Bounds on the spin states of a square-planar d⁶ complex

The cluster has seven orbitals and 10 electrons, with model parameters in eV:
- ion A: orbitals xz, yz, xy, z² and x²−y² at ε = −12.2, with x²−y² raised by 1.5; U = 4, J = 0.8
- ligand L: orbitals z² and x²−y² at ε = 0; no interaction
Each atom has Σ εᵢnᵢ + U Σ nᵢ↑nᵢ↓, plus Kanamori's (U − 5J/2)nᵢnⱼ − 2J Sᵢ·Sⱼ + J(c†ᵢ↑c†ᵢ↓cⱼ↓cⱼ↑ + h.c.) for each pair of its orbitals. The hopping −t Σσ (c†ᵢσ cⱼσ + h.c.) has t = 0.6 for A(z²)–L(z²); t = 1.02 for A(x²−y²)–L(x²−y²). Ligand orbitals are named after the d orbitals whose symmetry they share.

E(S) is this finite model's lowest energy with total spin S, measured from −42.1 eV, the rounded minimum without hopping. Which spin is lowest, and how much of the Hilbert space does a proof need?

Bounds are rounded outwards (lower ones down, upper ones up, after a tiny safety margin that can shift even round values). Unless stated otherwise, differences and percentages come from the printed numbers, and those marked ≤ are rounded up.

Write n(s) for an atom with n electrons and spin s. The atomic multiplets used below are
- A: 6(2) at −42.1; 6(1) at −39.911; 6(0) at −38.311 and −35.629; 7(3/2) at −39.1 and −37.6; 7(1/2) at −37.785 and −36.7; 8(1) at −34.5 and −33; 8(0) at −34.038, −32.9 and −31.4
- L: 0 for any filling

Sort the states of spin S into classes by the multiplet on each atom. If a state's parts have lengths xₖ, then ⟨H⟩ ≥ Σ fₖxₖ² − 2Σ τₖₗxₖxₗ, where fₖ is class k's atomic energy and τₖₗ, for l < k, is the norm of the hopping between two classes. So this comparison matrix's lowest eigenvalue bounds E(S) from below. H also conserves the parity of the electron count in each of {A(z²), L(z²)}, {A(x²−y²), L(x²−y²)}, A(xz), A(yz) and A(xy), so each parity sector can have its own matrix, and E(S) is at least the least of their bounds. Numerically a lowest state lies in (even, even, even, even, even) for S = 0, (odd, even, odd, even, even) for S = 1 and (odd, odd, odd, odd, even) for S = 2. There the matrix has 18 classes for S = 0, 13 classes for S = 1 and four classes for S = 2, of which the table lists the main ones.

class | A L | f | τ to earlier rows, S = 0 | τ to earlier rows, S = 1 | τ to earlier rows, S = 2 | x² at the bound, S = 2 | true weight
1 | 6(2) 4(0) | 0 | no such state | no such state | – | 0.923 | 0.923
2 | 6(1) 4(0) | 2.189 | no such state | – | no such state | – | –
3 | 7(3/2) 3(1/2) | 3 | no such state | 1.14 to 2 | 0.600 to 1 | 0.033 | 0.033
4 | 6(0) 4(0) | 3.789 | – | no such state | no such state | – | –
5 | 7(1/2) 3(1/2) | 4.315 | 0.725 to 4 | 0.592 to 2 | no such state | – | –
6 | 7(3/2) 3(1/2) | 4.5 | no such state | no such state | 1.02 to 1 | 0.043 | 0.043
7 | 7(1/2) 3(1/2) | 5.4 | 1.39 to 4 | 0.803 to 2 | no such state | – | –
8 | 6(0) 4(0) | 6.471 | 0.439 to 5 | no such state | no such state | – | –
9 | 8(1) 2(0) | 7.6 | no such state | 0.490 to 3, 0.695 to 5, 0.346 to 7 | no such state | – | –
10 | 8(1) 2(1) | 7.6 | 1.20 to 5, 0.636 to 7 | 0.346 to 3, 0.983 to 5, 0.490 to 7 | no such state | – | –
11 | 8(0) 2(0) | 8.062 | 0.840 to 5 | no such state | no such state | – | –
12 | 8(1) 2(0) | 9.1 | no such state | 1.18 to 3, 0.0928 to 5, 0.833 to 7 | no such state | – | –
13 | 8(0) 2(0) | 9.2 | 0.695 to 5, 0.367 to 7 | no such state | no such state | – | –
14 | 8(0) 2(0) | 10.7 | 0.114 to 5, 1.44 to 7 | no such state | no such state | – | –
the rest | … | … | … | … | … | 0.001 | 0.001

With their entries unrounded, the whole matrices' lowest eigenvalues are at least 2.4433, 1.0441 and −0.3339. Next, keep all states below a cut in f. Alone they give an upper bound. Keeping their coupling to the rest, whose own block is replaced by floors from its comparison matrix, gives a lower bound. For S = 2 the cuts keep 4, 5, 25, 35 and 35 of 35 states. The last row is a verified diagonalization, and the others took 0.6 s in all.

method | E(0) | E(1) | E(2)
classes by charge alone | ≥ 1.991 | ≥ 0.785 | ≥ −0.431
classes by multiplet | ≥ 2.209 | ≥ 0.745 | ≥ −0.345
classes by multiplet and parity | ≥ 2.443 | ≥ 1.044 | ≥ −0.334
cut at 1 eV | ≥ 2.443 | ≥ 1.044 | [−0.334, 0.001]
cut at 3 eV | ≥ 2.443 | [1.044, 2.189] | [−0.334, 0.001]
cut at 6 eV | [2.443, 2.732] | [1.044, 1.205] | [−0.334, −0.323]
cut at 10 eV | [2.462, 2.528] | [1.069, 1.073] | [−0.334, −0.333]
cut at 16 eV | [2.467, 2.468] | [1.069, 1.070] | [−0.334, −0.333]
all states | [2.4670, 2.4671] | [1.0699, 1.0700] | [−0.3339, −0.3338]

For S = 2 the multiplet bound in the sector shown is tight to 10⁻⁶ eV before rounding. Finer classes needn't help: for S = 1, splitting the charge classes by multiplet lowers the bound. The ground state is a quintet, and the triplet is 1403.7 to 1403.9 meV higher. Given its upper bound, the rows down to classes by charge alone already exclude the other spins shown.

With every hopping scaled, the bound by multiplet and parity and a numerical eigenvector give these brackets.

factor | E(0) | E(1) | E(2) | width/|E(2)|
0.25 | [3.66141, 3.66210] | [2.07647, 2.07675] | [−0.02188, −0.02187] | ≤0.05%
0.5 | [3.3499, 3.3540] | [1.8072, 1.8104] | [−0.08663, −0.08662] | ≤0.02%
1.5 | [1.318, 1.383] | [0.102, 0.180] | [−0.71204, −0.71203] | ≤0.01%
2 | [0.054, 0.179] | [−0.961, −0.806] | [−1.18911, −1.18910] | ≤0.01%